Cluster expansion of a lattice gas on the sodalite net: how to share the energy among clusters

The infinite sodalite net has sites (2,1,0), (1,2,0), (2,0,1), (0,2,1), (1,0,2), (0,1,2), repeated with periods (2,2,2), (2,−2,2) and (−2,2,2), with metric R² = x² + y² + z². Each site has an occupation n = 0 or 1, and H = Σ V nᵢnⱼ + Σ W nᵢnⱼnₖ − Σ μ nᵢ, counting each pair once, with couplings labelled by symmetry class. W₁ acts on every image of the right triangle (2,−1,0), (2,1,0), (2,0,1) (2 per site). W₂ acts on every image of the triangle (2,1,0), (1,2,0), (2,0,1) (4 per site).

class | R² | example | pairs per site
1 | 2 | (2,1,0) to (1,2,0) | 2
2 | 4 | (2,−1,0) to (2,1,0) | 1
3 | 6 | (1,2,0) to (2,0,1) | 4

Bound the ground-state energy per site, E₀, for (V₁, V₂, V₃, W₁, W₂, μ) = (12, 9, 3, −4, −1, 51), (10, 4, 4, 2, 1, 50) and (8, 5, 8, −1, −3, 22).

With spatial averages θ = ⟨n⟩, P = ⟨nᵢnⱼ⟩ and T = ⟨nᵢnⱼnₖ⟩, the energy per site is E = 2V₁P₁ + V₂P₂ + 4V₃P₃ + 2W₁T₁ + 4W₂T₂ − μθ. If a cluster's energy ε averages to E over its symmetry images, then E₀ ≥ min ε. Equal shares divide each coefficient by the number of such terms in the cluster. Optimized shares, from a linear program, move weight between terms that are congruent under the lattice's symmetries. Consistent marginals also allow differences of congruent products that are not in H, which average to zero too. Every bound is checked exactly on all states. The clusters need not be nested, and a site's letter also stands for its value.

sites | cluster | terms in θ, P₁, P₂, P₃, T₁, T₂ | states up to symmetry
5 | a (2,0,−1), b (2,1,0), c (1,2,0), d (3,2,0), e (2,0,1) | 5, 4, 2, 4, 2, 4 | 12
7 | a (2,0,−1), b (2,−1,0), c (2,1,0), d (1,2,0), e (3,2,0), f (2,3,0), g (2,0,1) | 7, 8, 4, 4, 8, 4 | 42
8 | a (1,0,−2), b (2,0,−1), c (1,−2,0), d (2,−1,0), e (2,1,0), f (1,2,0), g (2,0,1), k (1,0,2) | 8, 8, 2, 8, 4, 8 | 55
12 | a (1,0,−2), b (3,0,−2), c (2,0,−1), d (1,−2,0), e (3,−2,0), f (2,−1,0), g (2,1,0), k (1,2,0), l (3,2,0), m (2,0,1), o (1,0,2), p (3,0,2) | 12, 12, 6, 16, 8, 16 | 378
13 | a (1,−2,0), b (3,−2,0), c (2,−1,0), d (2,1,0), e (1,2,0), f (3,2,0), g (2,0,1), k (0,−1,2), l (4,−1,2), m (1,0,2), o (3,0,2), p (0,1,2), r (4,1,2) | 13, 12, 6, 16, 6, 12 | 1140

The 7-site cluster can be checked by hand. The table below lists its states up to symmetry, with their sums of the terms in θ, P₁, P₂, P₃, T₁, T₂, and their energies.
For (12, 9, 3, −4, −1, 51), equal shares for (θ, P₁, P₂, P₃, T₁, T₂) are (−51/7, 3, 9/4, 3, −1, −1), which gives ε₁ ≥ −613/28. Adding −(12/7)(a + d + e + g) + (76/21)(b + f) − (8/21)c + (7/12)(ag + de) − (7/12)(bc + cf) − (abg + def) + (acg + cde), which averages to 0, gives ε₁′ ≥ −113/6.
For (10, 4, 4, 2, 1, 50), equal shares are (−50/7, 5/2, 1, 4, 1/2, 1), which gives ε₂ ≥ −309/14. Adding −(13/7)(a + d + e + g) + (43/7)(b + f) − (34/7)c − (3/2)(ab + bg + df + ef) + (3/2)(ac + cd + ce + cg) + (1/2)(ag + de) − (1/2)(bc + cf) − (3/2)(abg + def) − (3/4)(abc + bcg + cdf + cef) + 3(acg + cde), which averages to 0, gives ε₂′ ≥ −35/2.
For (8, 5, 8, −1, −3, 22), equal shares are (−22/7, 2, 5/4, 8, −1/4, −3), which gives ε₃ ≥ −229/28. Adding −(11/7)(a + d + e + g) + (22/7)(b + f) − (61/42)(ab + bg + df + ef) + (61/42)(ac + cd + ce + cg) + (211/84)(ag + de) − (211/84)(bc + cf) − (71/84)(abg + def) + (27/28)(abc + bcg + cdf + cef) − (13/12)(acg + cde), which averages to 0, gives ε₃′ ≥ −17/3.

abcdefg | sums of its terms | 28ε₁ | 6ε₁′ | 14ε₂ | 4ε₂′ | 28ε₃ | 42ε₃′
0000000 | 0, 0, 0, 0, 0, 0 | 0 | 0 | 0 | 0 | 0 | 0
0000001 | 1, 0, 0, 0, 0, 0 | −204 | −54 | −100 | −36 | −88 | −198
0000010 | 1, 0, 0, 0, 0, 0 | −204 | −22 | −100 | −4 | −88 | 0
0000011 | 2, 0, 0, 0, 0, 0 | −408 | −76 | −200 | −40 | −176 | −198
0000101 | 2, 0, 0, 1, 0, 0 | −324 | −90 | −144 | −56 | 48 | −60
0000110 | 2, 1, 0, 0, 0, 0 | −324 | −58 | −165 | −36 | −120 | −175
0000111 | 3, 1, 0, 1, 0, 0 | −444 | −94 | −209 | −56 | 16 | −37
0001100 | 2, 0, 1, 0, 0, 0 | −345 | −91 | −186 | −66 | −141 | −238
0001101 | 3, 0, 1, 2, 0, 0 | −381 | −109 | −174 | −70 | 219 | 236
0001110 | 3, 2, 1, 0, 1, 0 | −409 | −89 | −209 | −66 | −124 | −238
0001111 | 4, 2, 1, 2, 1, 0 | −445 | −107 | −197 | −70 | 236 | 236
0010000 | 1, 0, 0, 0, 0, 0 | −204 | −46 | −100 | −48 | −88 | −132
0010001 | 2, 1, 0, 0, 0, 0 | −324 | −82 | −165 | −68 | −120 | −185
0010010 | 2, 0, 1, 0, 0, 0 | −345 | −58 | −186 | −50 | −141 | −185
0010011 | 3, 1, 1, 0, 0, 0 | −465 | −94 | −251 | −70 | −173 | −238
0010101 | 3, 2, 0, 1, 0, 1 | −388 | −106 | −160 | −68 | −12 | −28
0010110 | 3, 2, 1, 0, 1, 0 | −409 | −82 | −209 | −67 | −124 | −185
0010111 | 4, 3, 1, 1, 1, 1 | −473 | −106 | −204 | −67 | −16 | −28
0011100 | 3, 2, 1, 0, 1, 0 | −409 | −101 | −209 | −68 | −124 | −136
0011101 | 4, 3, 1, 2, 1, 2 | −417 | −113 | −134 | −48 | 124 | 231
0011110 | 4, 4, 2, 0, 4, 0 | −466 | −101 | −204 | −68 | −86 | −129
0011111 | 5, 5, 2, 2, 4, 2 | −474 | −113 | −129 | −48 | 162 | 238
0100010 | 2, 0, 0, 0, 0, 0 | −408 | −44 | −200 | −8 | −176 | 0
0100011 | 3, 1, 0, 0, 0, 0 | −528 | −80 | −265 | −40 | −208 | −175
0100111 | 4, 2, 0, 1, 0, 0 | −564 | −98 | −274 | −56 | −16 | −14
0101100 | 3, 0, 1, 0, 0, 0 | −549 | −113 | −286 | −70 | −229 | −238
0101101 | 4, 1, 1, 2, 0, 0 | −501 | −113 | −239 | −70 | 187 | 259
0101110 | 4, 2, 1, 0, 1, 0 | −613 | −111 | −309 | −70 | −212 | −238
0101111 | 5, 3, 1, 2, 1, 0 | −565 | −111 | −262 | −70 | 204 | 259
0110010 | 3, 0, 2, 0, 0, 0 | −486 | −70 | −272 | −52 | −194 | −238
0110011 | 4, 2, 2, 0, 1, 0 | −550 | −94 | −295 | −69 | −177 | −238
0110111 | 5, 4, 2, 1, 2, 1 | −558 | −106 | −248 | −66 | −20 | −28
0111100 | 4, 2, 2, 0, 1, 0 | −550 | −113 | −295 | −70 | −177 | −189
0111101 | 5, 4, 2, 2, 2, 2 | −502 | −113 | −178 | −47 | 120 | 231
0111110 | 5, 4, 3, 0, 4, 0 | −607 | −113 | −290 | −70 | −139 | −182
0111111 | 6, 6, 3, 2, 5, 2 | −559 | −113 | −173 | −47 | 158 | 238
1001101 | 4, 0, 2, 4, 0, 0 | −354 | −110 | −148 | −68 | 614 | 868
1001111 | 5, 2, 2, 4, 1, 0 | −418 | −108 | −171 | −68 | 631 | 868
1011101 | 5, 4, 2, 4, 2, 4 | −390 | −108 | −38 | −8 | 400 | 700
1011111 | 6, 6, 3, 4, 5, 4 | −447 | −108 | −33 | −8 | 438 | 707
1101111 | 6, 4, 2, 4, 2, 0 | −482 | −106 | −194 | −68 | 648 | 868
1111111 | 7, 8, 4, 4, 8, 4 | −504 | −108 | −28 | −8 | 476 | 714

For (12, 9, 3, −4, −1, 51), take vacancies only where 3x + z ≡ 1, 3 mod 8 (12-site cell, space group Cmcm). Its moments (θ, P₁, P₂, P₃, T₁, T₂) are (2/3, 5/12, 1/2, 1/3, 1/3, 1/6), so E₀ ≤ −113/6. The table gives a lowest state of each cluster under equal shares, and its lower bounds. Gaps, in brackets, are relative to the ordering energy (a uniformly random configuration’s energy minus this one’s), −63/4 + 113/6 = 37/12. Consistent marginals gain nothing over optimized shares on these clusters.

sites | lowest state | equal | optimized
5 | 00111 | −201/10 (41%) | −189/10 (2.2%)
7 | 0101110 | −613/28 (99%) | −113/6
8 | 10100111 | −207/8 (228%) | −19 (5.4%)
12 | 110110011011 | −28 (297%) | −113/6
13 | 1101110110111 | −3767/156 (172%) | −113/6

So E₀ = −113/6. On 5 sites equal shares pick 00111, which, averaged over the cluster's symmetries, gives ⟨b⟩ = 0 but ⟨a⟩ = 3/4, although these are congruent.

For (10, 4, 4, 2, 1, 50), take particles only at (1,0,−2), (0,2,−1), (1,−2,0), (2,−1,0), (2,1,0), (3,2,0), (−2,0,1), (0,2,1), (0,−1,2), (3,0,2), (0,1,2), (2,0,3), with periods (4,4,0), (4,0,4), (0,4,4) (24-site cell, space group R-3c). Its moments are (1/2, 1/8, 1/4, 1/4, 0, 0), so E₀ ≤ −35/2. Gaps, in brackets, are relative to the ordering energy, −14 + 35/2 = 7/2. Consistent marginals gain nothing over optimized shares on these clusters.

sites | lowest state | equal | optimized
5 | 00111 | −20 (71%) | −88/5 (2.9%)
7 | 0101110 | −309/14 (131%) | −35/2
8 | 10100101 | −25 (214%) | −55/3 (24%)
12 | 110110011011 | −92/3 (376%) | −35/2
13 | 0110110110011 | −940/39 (189%) | −158/9 (1.6%)

So E₀ = −35/2.

For (8, 5, 8, −1, −3, 22), take particles only where x ≡ 1 mod 2 (6-site cell, space group I4/mmm). Its moments are (1/3, 0, 1/3, 0, 0, 0), so E₀ ≤ −17/3. Gaps, in brackets, are relative to the ordering energy, 1/2 + 17/3 = 37/6. Consistent marginals gain nothing over optimized shares on these clusters.

sites | lowest state | equal | optimized
5 | 00110 | −63/10 (10%) | −57/10 (0.54%)
7 | 0101100 | −229/28 (41%) | −17/3
8 | 10100101 | −11 (86%) | −17/3
12 | 110110011011 | −34/3 (92%) | −17/3
13 | 0011000110011 | −199/26 (32%) | −17/3

So E₀ = −17/3.

The linear programs for the two largest clusters took 0.1 s on 12 sites and 0.4 s on 13 sites.